Two-sided Dirac bounds for an inner electron in a screened Sn atom

In the continuum in three dimensions (ħ = c = 1, unit mass), the radial Dirac equations are G′ + κG/r = (1 + E − V)F and F′ − κF/r = (1 − E + V)G, with V = −0.365/(r(1 + 0.018r)²). This is a rounded one-electron model for Z = 50, with mc² taken as 511 keV. The less singular solution is taken at r = 0. Bound the lowest level above −1 for κ = −3 (3d5/2) and κ = 2 (3d3/2). Errors are relative to the binding energy 1 − E.

Bounds are rounded outwards (lower ones down, upper ones up). Errors come from the printed numbers.

Eliminating F shows that Q = ∫[(G′ + κG/r)²/(1 + E − V) + (1 − E + V)G²] dr vanishes on an eigenfunction. Its denominator is positive for E > −1, as V ≤ 0. Completing the square with any guess y(r) for −F/G gives Q ≥ ∫(1 + y²)(L − E)G² dr, where L = V + (1 − y² + y′ − 2κy/r)/(1 + y²). So E ≥ inf L. Since Q falls as E rises, any G with Q < 0 at a trial energy under 1 puts a level below it (Talman's minimax). Averages are taken in G². From a simple start, and with coefficients from convex optimization, each step adds the term that does best and can be rounded and proved in interval arithmetic, with near ties going to the shorter formula. A few of the others, picked by rank, are compared with it, using unrounded and uncertified optima. The tables give L at a few radii, the lower bound's error, and the time to round and prove it. Errors are measured from the middle of a validated node count's interval.

Take κ = −3 (3d5/2). As V ≥ −0.365/r, E ≥ √(1 − (0.365/3)²) ≥ 0.99257 (1180%).
1. With y = 0.01455 + 2.3352/(50 + r), y′ + 6y/r = 0.0873/r + 11.676(60 + r)/(r(50 + r)²) and L ≥ 0.99941734, tightest at r ≈ 20 and 53.
2. Adding r/√(2500 + r²) removes 59% of the error. That gain would be 97% as large with r e^(−0.01r) and 11% with r e^(−0.2r). With y = 0.0163 + 2.243/(50 + r) − 0.001152r/√(2500 + r²), y′ + 6y/r = 0.0978/r + 11.215(60 + r)/(r(50 + r)²) − 0.002304(8750 + 3r²)/(2500 + r²)^(3/2) and L ≥ 0.99941785, tightest at r ≈ 27 and 67.
3. Adding r/(10000 + r²) removes 88% of the error. That gain would be 79% as large with e^(−0.02r) and 55% with e^(−0.005r). With y = 0.01664 + 2.2226/(50 + r) − 0.000968r/√(2500 + r²) − 0.06677r/(10000 + r²), y′ + 6y/r = 0.09984/r + 11.113(60 + r)/(r(50 + r)²) − 0.001936(8750 + 3r²)/(2500 + r²)^(3/2) − 0.33385(14000 + r²)/(10000 + r²)² and L ≥ 0.999418166, tightest at r ≈ 37 and 71.
A node count gives 0.9994182102 < E < 0.9994182103.
step | L(10) | L(26) | L(43) | L(67) | L(100) | error | time
1 | 0.99942821 | 0.99941774 | 0.99941758 | 0.99941793 | 0.99942364 | 0.15% | 0.1 s
2 | 0.99942727 | 0.99941788 | 0.99941805 | 0.99941786 | 0.99941932 | 0.062% | 0.2 s
3 | 0.999418439 | 0.999418215 | 0.999418173 | 0.999418169 | 0.999418438 | 0.0076% | 0.4 s
G = r³ e^(−0.081r) has ⟨V⟩ ≈ −0.00381877 and ⟨0.081²/(1.999457 − V)⟩ ≈ 0.00327514, whose sum is below −0.000543, so E ≤ 0.999457 (6.7%). G = r^2.38 e^(−0.0636r) has ⟨V⟩ ≈ −0.003817816 and ⟨(0.62/r + 0.0636)²/(1.9994255 − V)⟩ ≈ 0.003243243, whose sum is below −0.0005745, so E ≤ 0.9994255 (1.3%). The Schrödinger equation gives about 0.99942468, rest mass included, which only the node count excludes.

Take κ = 2 (3d3/2).
1. With y = −0.24 + 0.251r/√(400 + r²), y′ − 4y/r = 0.96/r − 1.004(300 + r²)/(400 + r²)^(3/2) and L ≥ 0.999079, tightest at r ≈ 15 and 49.
2. Adding r/√(25 + r²) removes 66% of the error. That gain would be 85% as large with e^(−0.2r). With y = −0.9 + 0.2r/√(400 + r²) + 0.7055r/√(25 + r²), y′ − 4y/r = 3.6/r − 0.8(300 + r²)/(400 + r²)^(3/2) − 0.7055(75 + 4r²)/(25 + r²)^(3/2) and L ≥ 0.999293, tightest at r ≈ 43.
3. Adding r e^(−0.05r) removes 94% of the error. That gain would be 96% as large with r/(10000 + r²). With y = −1.142 + 0.1583r/√(400 + r²) + 0.99333r/√(25 + r²) − 0.001255r e^(−0.05r), y′ − 4y/r = 4.568/r − 0.6332(300 + r²)/(400 + r²)^(3/2) − 0.99333(75 + 4r²)/(25 + r²)^(3/2) + 0.00006275(60 + r)e^(−0.05r) and L ≥ 0.9993967, tightest at r ≈ 17, 34 and 62.
A node count gives 0.99940306 < E < 0.99940307.
step | L(10) | L(26) | L(42) | L(66) | L(100) | error | time
1 | 1.000786 | 0.999266 | 0.999095 | 0.999138 | 0.999309 | 54% | 0.1 s
2 | 1.000062 | 0.999439 | 0.999294 | 0.999407 | 0.999597 | 18% | 0.2 s
3 | 0.9995753 | 0.9993995 | 0.9993978 | 0.9993970 | 0.9994339 | 1.1% | 0.6 s
G = r³ e^(−0.082r) has ⟨V⟩ ≈ −0.00389971 and ⟨(5/r − 0.082)²/(1.999444 − V)⟩ ≈ 0.00334341, whose sum is below −0.000556, so E ≤ 0.999444 (6.9%). G = r^2.36 e^(−0.0639r) has ⟨V⟩ ≈ −0.003906411 and ⟨(4.36/r − 0.0639)²/(1.99941 − V)⟩ ≈ 0.003316322, whose sum is below −0.00059, so E ≤ 0.99941 (1.2%).

Without the node counts, the best bounds above put E(2) − E(−3) between −0.015 and −0.004 keV, which fixes the sign of this spin–orbit splitting.